Bounds on the magnetization curve of the spin-1 Heisenberg antiferromagnet on a bond-depleted body-centred cubic lattice, J = (1, 3/4, 1, 1)

Spins 1 sit on an infinite body-centred cubic lattice with 1/4 of its bonds removed. Its 3D cell has four sites (A1, A2, B1, B2), and A2(0,1,0) is A2 shifted by (0,1,0) cells. Each cell's twelve bonds form four symmetry classes:
class 1, J₁ = 1: A1–A2, A1–A2(0,1,0) (making chains)
class 2, J₂ = 3/4: B1–B2, B1–B2(1,0,0), B1–B2(0,1,0), B1–B2(1,1,0) (making sheets)
class 3, J₃ = 1: A1–A2(−1,0,0), A1–A2(−1,1,0) (making chains)
class 4, J₄ = 1: A1–B1, A1–B2(0,1,1), A2–B1(−1,0,1), A2–B2 (making chains)
H = Σ J Sᵢ·Sⱼ − h Σ Sᶻᵢ counts each bond once, with ħ = 1. Bound the ground-state energy per site e at every h ≥ 0, and the field h* at which all spins become polarized.

Decimal bounds and ranges are rounded outwards (lower ends down, upper ends up). Gaps come from the rounded bounds.

Let c₁, c₂, c₃, c₄ be the mean of ⟨S·S⟩ over each class, and m that of ⟨Sᶻ⟩, which by site letter is m = (1/2)m(A) + (1/2)m(B). Then e = (1/2)c₁ + (3/4)c₂ + (1/2)c₃ + c₄ − hm. A piece with total spin T has Tᶻ ≤ T, so any rising line under its levels, plotted against T, is an operator inequality in Tᶻ. Averaged over the piece's symmetry copies, it holds for these means in any state. S₁, S₂, … are a piece's spins as listed, and a sum of spins shares its letter with its quantum number.

The bond A1–A2 has levels −2, −1, 1 at T = 0, 1, 2, so c₁ ≥ max[−2, 2m(A) − 2, 4m(A) − 3].
The bond B1–B2 likewise gives c₂ ≥ max[−2, 2m(B) − 2, 4m(B) − 3].
The bond A1–A2(−1,0,0) likewise gives c₃ ≥ max[−2, 2m(A) − 2, 4m(A) − 3].
The bond A1–B1 likewise gives c₄ ≥ max[−2, m(A) + m(B) − 2, 2m(A) + 2m(B) − 3].
(a) On the square {A1, B2, A2, B1} (opposite corners first), K = S₁+S₂, L = S₃+S₄ and T = K+L give K·L = (1/2)T(T+1) − (1/2)L(L+1) − (1/2)K(K+1). Its lowest level for each T is −6, −5, −3, 0, 4 at T = 0, 1, 2, 3, 4, and Tᶻ averages to 2m(A) + 2m(B). So
  c₁ + c₂ + 2c₄ ≥ max[−6, 2m(A) + 2m(B) − 6, 4m(A) + 4m(B) − 7, 6m(A) + 6m(B) − 9, 8m(A) + 8m(B) − 12].
(b) On the four-arm star {A1, B1, A2(−1,0,0), A2(−1,1,0), B2(0,1,1)}, K = S₂+S₃+S₄+S₅ and T = S₁+K give S₁·K = (1/2)T(T+1) − (1/2)K(K+1) − 1. Its lowest level for each T is −2, −3, −4, −5, −1, 4 at T = 0, 1, 2, 3, 4, 5, and Tᶻ averages to 3m(A) + 2m(B). So
  2c₃ + 2c₄ ≥ max[−5, 12m(A) + 8m(B) − 17, 15m(A) + 10m(B) − 21].
(c) On the six-arm star {B1, A1, B2, B2(1,0,0), B2(0,1,0), A2(1,0,−1), B2(1,1,0)}, K = S₂+…+S₇ and T = S₁+K give S₁·K = (1/2)T(T+1) − (1/2)K(K+1) − 1. Its lowest level for each T is −2, −3, −4, −5, −6, −7, −1, 6 at T = 0, 1, 2, 3, 4, 5, 6, 7, and Tᶻ averages to 2m(A) + 5m(B). So
  4c₂ + 2c₄ ≥ max[−7, 12m(A) + 30m(B) − 37, 14m(A) + 35m(B) − 43].
(d) The six-arm star {A1, A2, B1, A2(−1,0,0), A2(0,1,0), A2(−1,1,0), B2(0,1,1)} has the levels of (c), and Tᶻ averages to 5m(A) + 2m(B). So
  2c₁ + 2c₃ + 2c₄ ≥ max[−7, 30m(A) + 12m(B) − 37, 35m(A) + 14m(B) − 43].

Minimizing e under these, with c₁ ≤ 1, c₂ ≤ 1, c₃ ≤ 1, c₄ ≤ 1, |m(A)| ≤ 1 and |m(B)| ≤ 1, gives a broken line:
h | optimal c₁, c₂, c₃, c₄ | optimal m(A), m(B) | e ≥
0 to 1/4 | −1, −3/4, −1/2, −2 | −9/16, 9/16 | −53/16
1/4 to 2/3 | −1, −1, −1, −3/2 | 1/2, 0 | −13/4 − (1/4)h
2/3 to 14/3 | −1, −11/9, −13/9, −19/18 | 5/18, 7/18 | −115/36 − (1/3)h
14/3 to 6 | −1, −1, −3/2, −1 | 1/4, 1/2 | −3 − (3/8)h
6 to 8 | 0, −1, −1, −1 | 1/2, 1/2 | −9/4 − (1/2)h
8 to 12 | −1, 1, −1, 0 | 1/2, 1 | −1/4 − (3/4)h
above 12 | 1, 1, 1, 1 | 1, 1 | 11/4 − h
As e is concave in h, and its slope is at least −1, only the corners need proof, each by a positive combination of the inequalities. For example:
  h = 0: e = (1/8)c₄ + (3/8)(2c₂ + c₄) + (1/2)(c₁ + c₃ + c₄) ≥ −1/4 − 21/16 − 7/4 = −53/16
  h = 14/3: e = (1/3)(c₂ − 2m(B)) + (1/3)(c₃ − 2m(A)) + (5/12)(c₁ + c₂ + 2c₄ − 4m(A) − 4m(B)) + (1/12)(c₃ + c₄) + (1/12)(c₁ + c₃ + c₄) ≥ −2/3 − 2/3 − 35/12 − 5/24 − 7/24 = −19/4
  h = 12: e = (−m(B)) + (1/2)(c₁ − 4m(A)) + (3/4)(c₂ − 4m(B)) + (1/2)(c₃ − 4m(A)) + (c₄ − 2m(A) − 2m(B)) ≥ −1 − 3/2 − 9/4 − 3/2 − 3 = −37/4

Trial states give upper bounds. In the cone state the spins have azimuth 0° at A1, 180° at A2, 180° at B1, 0° at B2, advancing by 0°, 0° and 180° per cell along the axes, and one polar angle θ. So e ≤ −(11/4) sin²θ + (11/4) cos²θ − h cos θ, which is least at cos θ = (1/11)h, up to 1.
State 1 has all spins up: c₁ = 1, c₂ = 1, c₃ = 1, c₄ = 1 and m = 1, so e ≤ 11/4 − h.

The pieces are added one at a time below. Gaps are relative to 2.750, the size of the trial energy at h = 0. The last column is what the inequalities allow once e is at most the trial energy, before that is rounded.
h | e ≥ from bonds | with (a) | with (b) | with (c) | with (d) | e ≤ | gap | m over its saturated value
0 | −5.500 | −4.500 | −4.250 | −3.750 | −3.313 | −2.750 (cone) | 20% | ≤ 0.42
2 | −5.500 | −4.500 | −4.250 | −4.063 | −3.862 | −2.931 (cone) | 34% | ≤ 0.56
4 | −5.500 | −4.750 | −4.625 | −4.608 | −4.528 | −3.477 (cone) | 38% | 0.04 to 0.70
6 | −5.750 | −5.250 | −5.250 | −5.250 | −5.250 | −4.386 (cone) | 31% | 0.18 to 0.82
8 | −6.750 | −6.250 | −6.250 | −6.250 | −6.250 | −5.659 (cone) | 21% | 0.30 to 0.90
10 | −7.750 | −7.750 | −7.750 | −7.750 | −7.750 | −7.295 (cone) | 17% | 0.52 to 0.98

Above h = 12 the lower bound equals the polarized state's energy, so h* ≤ 12. The cone is lower than that state up to h = 11. Small tilts εu, with u = 3, −3, −2, 2 on A1, A2, B1, B2 and reversed with each step along the third axis, do better. As Σ(uᵢ − uⱼ)² is 72, 64, 72 and 100 by class, they change a cell's energy by ε²/2 times hΣSᵢuᵢ² − ΣJSᵢSⱼ(uᵢ − uⱼ)² = 26h − 292, which is negative for h < 146/13. So 11.230 ≤ h* ≤ 12.000.